Twelve strictly correlated electrons in an exponential dot with a dome-shaped core

In the continuous plane, twelve electrons have a density ρ that is the sum of a part ∝ (1 − r²/4)^(3/2) for r < 2, holding 4, and a part ∝ exp(−0.4r), holding 8. Pairs at distance d repel with w = exp(−d/5)/d. V is the least mean repulsion of any plan, a joint distribution of the 12 positions with density ρ.

Bounds on V are rounded outwards (lower ones down, upper ones up), and percentages come from the printed numbers unless stated otherwise.

A first bound uses only ∫r²ρ = 4·(8/7) + 8·37.5 = 2132/7. As Σ_{i<j} d² = 12Σ|r_i|² − |Σr_i|², the mean d² of the 66 pairs is at most (2/11)·(2132/7) ≈ 55.4, and since w is falling and convex in d², V is at least 66 times w at that d²: V ≥ 2.0.

Upper bounds. The mean number N(r) within r is 1, 2, … at r = 0.588, 0.865, 1.11, 1.36, 1.69, 2.40, 3.26, 4.20, 5.30, 6.73, 9.02. Cut ρ into 2400 thin annuli of equal weight, deal them into 200 equally likely configurations, optimize each one's angles and rotate it at random. Placing electrons at N(r) = t, 1 + t, 2 + t, … for 0 < t < 1 gives V ≤ 10.2400, the zigzag t, 2 − t, 2 + t, 4 − t, 4 + t, … gives 10.1678, and annealing the deal gives 10.1389 (22 s).

Lower bounds. Suppose w ≥ g = u(r) + u(r′) + Σ_{l≤L} K_l(r, r′) cos lθ at all radii and mutual angles θ, where each kernel K_l is positive semidefinite. Summed over all pairs and self-pairs, its term is a sum of squared multipole moments, which average at least those of ρ (zero for l > 0). So V ≥ 11∫ρu + ½∬ρρK₀ − ½Σ∫ρK_l(r, r). A semidefinite program finds g in 20 radial splines, and interval arithmetic checks it everywhere, lowering it slightly where needed. Gaps to the best plan are relative to its repulsion:
L | unknowns | V ≥ | gap | time | g at r = r′ = 2.4
0 | 210 | 6.8981 | 32% | 4 s | 0.080
1 | 420 | 9.3292 | 8.0% | 9 s | 0.144 + 0.085 cos θ
2 | 630 | 9.9742 | 1.6% | 11 s | 0.181 + 0.134 cos θ + 0.032 cos 2θ
3 | 840 | 10.1062 | 0.32% | 14 s | 0.198 + 0.159 cos θ + 0.049 cos 2θ + 0.009 cos 3θ
4 | 1050 | 10.1103 | 0.28% | 12 s | 0.202 + 0.165 cos θ + 0.054 cos 2θ + 0.012 cos 3θ + 0.001 cos 4θ
6 | 1470 | 10.1129 | 0.26% | 19 s | 0.201 + 0.164 cos θ + 0.053 cos 2θ + 0.012 cos 3θ + 0.001 cos 4θ + 0.001 cos 5θ + 0.001 cos 6θ
8 | 1890 | 10.1145 | 0.24% | 29 s | 0.202 + 0.165 cos θ + 0.054 cos 2θ + 0.012 cos 3θ + 0.001 cos 4θ + 0.001 cos 6θ + 0.001 cos 7θ
12 | 2730 | 10.1147 | 0.24% | 52 s | 0.202 + 0.165 cos θ + 0.053 cos 2θ + 0.012 cos 3θ + 0.001 cos 4θ + 0.001 cos 6θ + 0.001 cos 7θ
Terms of g under 0.0005 in size are left out.

So 10.1147 ≤ V ≤ 10.1389. What follows is uncertified. In the best plan, multipole fluctuations account for 4% of the unrounded gap (l = 0), 9% (l = 1), 5% (l = 2) and 5% (l = 3). The rest is any other l, w − g on the plan's pairs, and discretization.

The bound's derivative approximates the Kantorovich potential v = δV/δρ; a trap −v would balance the repulsion. The last three columns are averages over the best plan, for an electron at r and for the count within r:
r | N(r) | ρ | v − v(14) | outward force | distance to nearest neighbour | count's variance
0.26 | 0.21 | 0.96 | 4.36 | 0.61 | 1.2 | 0.16
0.45 | 0.60 | 0.91 | 4.21 | 1.1 | 1.1 | 0.24
0.81 | 1.78 | 0.76 | 3.75 | 1.5 | 1.1 | 0.48
1.1 | 2.96 | 0.59 | 3.31 | 1.5 | 1.2 | 0.31
1.4 | 4.13 | 0.41 | 2.86 | 1.4 | 1.3 | 0.28
1.9 | 5.40 | 0.12 | 2.23 | 1.1 | 1.6 | 0.28
2.9 | 6.58 | 0.064 | 1.42 | 0.61 | 2.3 | 0.25
4 | 7.80 | 0.041 | 0.913 | 0.35 | 3.1 | 0.27
5.3 | 9.00 | 0.024 | 0.564 | 0.20 | 4.2 | 0.39
7.1 | 10.21 | 0.012 | 0.298 | 0.10 | 5.7 | 0.68
11 | 11.47 | 0.0025 | 0.0628 | 0.030 | 8.5 | 0.25
14 | 11.80 | 0.00075 | 0 | 0.013 | 11 | 0.16

How closely the rounded series for g follow w at r = r′ = 2.4 (rounded and not yet lowered, they can slightly exceed it):
θ | w | L = 1 | L = 2 | L = 4 | L = 12
15° | 1.408 | 0.226 | 0.338 | 0.417 | 0.416
30° | 0.628 | 0.218 | 0.313 | 0.371 | 0.369
45° | 0.377 | 0.204 | 0.276 | 0.309 | 0.310
60° | 0.258 | 0.187 | 0.232 | 0.245 | 0.247
75° | 0.191 | 0.166 | 0.188 | 0.190 | 0.190
90° | 0.149 | 0.144 | 0.149 | 0.149 | 0.149
105° | 0.123 | 0.122 | 0.119 | 0.122 | 0.123
120° | 0.105 | 0.102 | 0.098 | 0.104 | 0.105
150° | 0.085 | 0.070 | 0.081 | 0.086 | 0.085
180° | 0.080 | 0.059 | 0.079 | 0.080 | 0.079

Each program's dual is a relaxed pair distribution. In any plan 12 + 2⟨Σ_{i<j} cos lθ⟩ is a mean square, but these distributions need to keep it nonnegative only for l ≤ L:
l | L = 1 | L = 2 | L = 4 | L = 12 | plan
1 | 0.6 | 0.2 | 0.1 | 0.1 | 0.04
2 | −108 | 1.4 | 1.4 | 1.5 | 2.1
3 | 43 | −86 | 1.6 | 1.3 | 0.1
4 | 113 | 57 | 8 | 8 | 6
5 | −30 | 4 | 32 | 33 | 10
6 | −60 | 67 | 13 | 8 | 22

Some of the plan's configurations, as radii and angles from the outermost, with their repulsion before rounding:
16 at 0°, 5.6 at 171°, 5.3 at 245°, 5.0 at 98°, 3.9 at 315°, 3.7 at 28°, 1.5 at 207°, 1.4 at 136°, 1.2 at 277°, 1.1 at 66°, 1.0 at 351°, 0.18 at 180°: repulsion 10.2
13 at 0°, 6.5 at 177°, 5.7 at 254°, 5.5 at 100°, 3.3 at 320°, 3.2 at 34°, 1.7 at 213°, 1.7 at 142°, 1.1 at 279°, 1.1 at 75°, 0.85 at 356°, 0.32 at 180°: repulsion 10.2
11 at 0°, 8.0 at 144°, 6.2 at 224°, 4.5 at 76°, 3.9 at 296°, 2.6 at 8°, 2.1 at 165°, 1.5 at 235°, 1.3 at 101°, 0.95 at 304°, 0.71 at 29°, 0.41 at 179°: repulsion 10.1
9.8 at 0°, 7.7 at 151°, 7.5 at 245°, 4.6 at 78°, 3.2 at 304°, 2.6 at 197°, 2.3 at 15°, 1.7 at 129°, 1.2 at 256°, 0.84 at 66°, 0.69 at 331°, 0.49 at 180°: repulsion 10.1
9.1 at 0°, 8.2 at 147°, 7.4 at 248°, 4.6 at 75°, 3.2 at 307°, 2.8 at 194°, 2.0 at 16°, 1.7 at 126°, 1.3 at 253°, 0.75 at 67°, 0.66 at 325°, 0.56 at 181°: repulsion 10.1